Classical spins with Kitaev terms on the square lattice, with J₁, J₂ and K₂

The infinite square lattice consists of the integer points (x, y), with metric R² = x² + y². Each site has a classical unit vector S in three dimensions, and each pair of class 1 has the energy J₁ S·S′ and each pair of class 2 has the energy J₂ S·S′ + K₂ S_γS′_γ. For the separation (x, y) from S to S′, n is the shortest integer vector along (x, y, 0), and γ is the axis on which n vanishes.

class | R² | example | pairs per site
1 | 1 | (0,0) to (1,0) | 2
2 | 2 | (0,0) to (1,1) | 2

Bound the ground-state energy per site, E₀, for (J₁, J₂, K₂) = (−6, 2, 1), (−2, 3, −2), (5, 2, −1) and (4, 1, 3).

Lower bounds given as decimals are rounded down. Gaps come from the printed bounds.

The Luttinger–Tisza method relaxes |S| = 1 on every site to ⟨|S|²⟩ = 1 on average. The energy is then a quadratic form in Fourier modes, so E₀ ≥ min λ(k), where λ is the lowest eigenvalue of Λ = ½ Σ M e^(ik·r), summed over the separations r, with M the matrix of a bond S·MS′. Here k·r = ux + vy. The nonzero upper entries are
Λ(x,x) = Λ(y,y) = J₁(cos u + cos v) + 2J₂ cos u cos v
Λ(z,z) = J₁(cos u + cos v) + 2J₂ cos u cos v + 2K₂ cos u cos v

Symmetric points of the zone, with some exact eigenvalues, are:
k₁ = (0°, 0°): 2J₁ + 2J₂ (×2), 2J₁ + 2J₂ + 2K₂
k₂ = (180°, 0°): −2J₂ − 2K₂, −2J₂ (×2)
k₃ = (180°, 180°): 2J₂ − 2J₁ (×2), 2J₂ + 2K₂ − 2J₁

For (−6, 2, 1), the largest singular value of M is 6 in class 1 and 3 in class 2, so term by term E₀ ≥ −2·6 − 2·3 = −18.
In floating point, λ = −8, −6, 16 at the symmetric points. The least found is −8, at k₁. A grid of N steps along each reciprocal period misses at most B(2π/N)²/8, where B sums bounds on Λ's second derivatives in those phases. With B = 24, the grids N = 8, 64, 8192 (refined only where needed, in interval arithmetic) each have the least λ = −8, and so prove E₀ ≥ −9.9, −8.029, −8.0001.
Parallel spins along (0,1,0) have energies per site, coupling by coupling, of (−12, 4, 0) and E = −8. So −8.0001 ≤ E₀ ≤ −8. Relative to the size of the upper bound, the gaps were 125% (terms) and 0.0013% (Luttinger–Tisza, all from the grid and rounding).

For (−2, 3, −2), the largest singular value of M is 2 in class 1 and 3 in class 2, so term by term E₀ ≥ −2·2 − 2·3 = −10.
Here λ = −2, −6, 6 at the symmetric points. The least found is −6, at k₂. With B = 16, the grids N = 8, 64, 8192 each have the least λ = −6, and so prove E₀ ≥ −7.3, −6.020, −6.0001.
Collinear spins with periods (1,0), (0,2), pointing along [−1,0,0] at (0,0); [1,0,0] at (0,1), have energies (0, −6, 0) and E = −6. So −6.0001 ≤ E₀ ≤ −6. The gaps were 67% (terms) and 0.0017% (Luttinger–Tisza, all from the grid and rounding).

For (5, 2, −1), the largest singular value of M is 5 in class 1 and 2 in class 2, so term by term E₀ ≥ −2·5 − 2·2 = −14.
Here λ = 12, −4, −8 at the symmetric points. The least found is −8, at k₃. With B = 18, the grids N = 8, 64, 8192 each have the least λ = −8, and so prove E₀ ≥ −9.4, −8.022, −8.0001.
Collinear spins with periods (1,1), (1,−1), pointing along [0,0,1] at (0,0); [0,0,−1] at (1,0), have energies (−10, 4, −2) and E = −8. So −8.0001 ≤ E₀ ≤ −8. The gaps were 75% (terms) and 0.0013% (Luttinger–Tisza, all from the grid and rounding).

For (4, 1, 3), the largest singular value of M is 4 in class 1 and 4 in class 2, so term by term E₀ ≥ −2·4 − 2·4 = −16.
Here λ = 10, −8, −6 at the symmetric points. The least found is −8, at k₂. With B = 24, the grids N = 8, 64, 8192 each have the least λ = −8, and so prove E₀ ≥ −9.9, −8.029, −8.0001.
Collinear spins with periods (1,0), (0,2), pointing along [0,0,−1] at (0,0); [0,0,1] at (0,1), have energies (0, −2, −6) and E = −8. So −8.0001 ≤ E₀ ≤ −8. The gaps were 100% (terms) and 0.0013% (Luttinger–Tisza, all from the grid and rounding).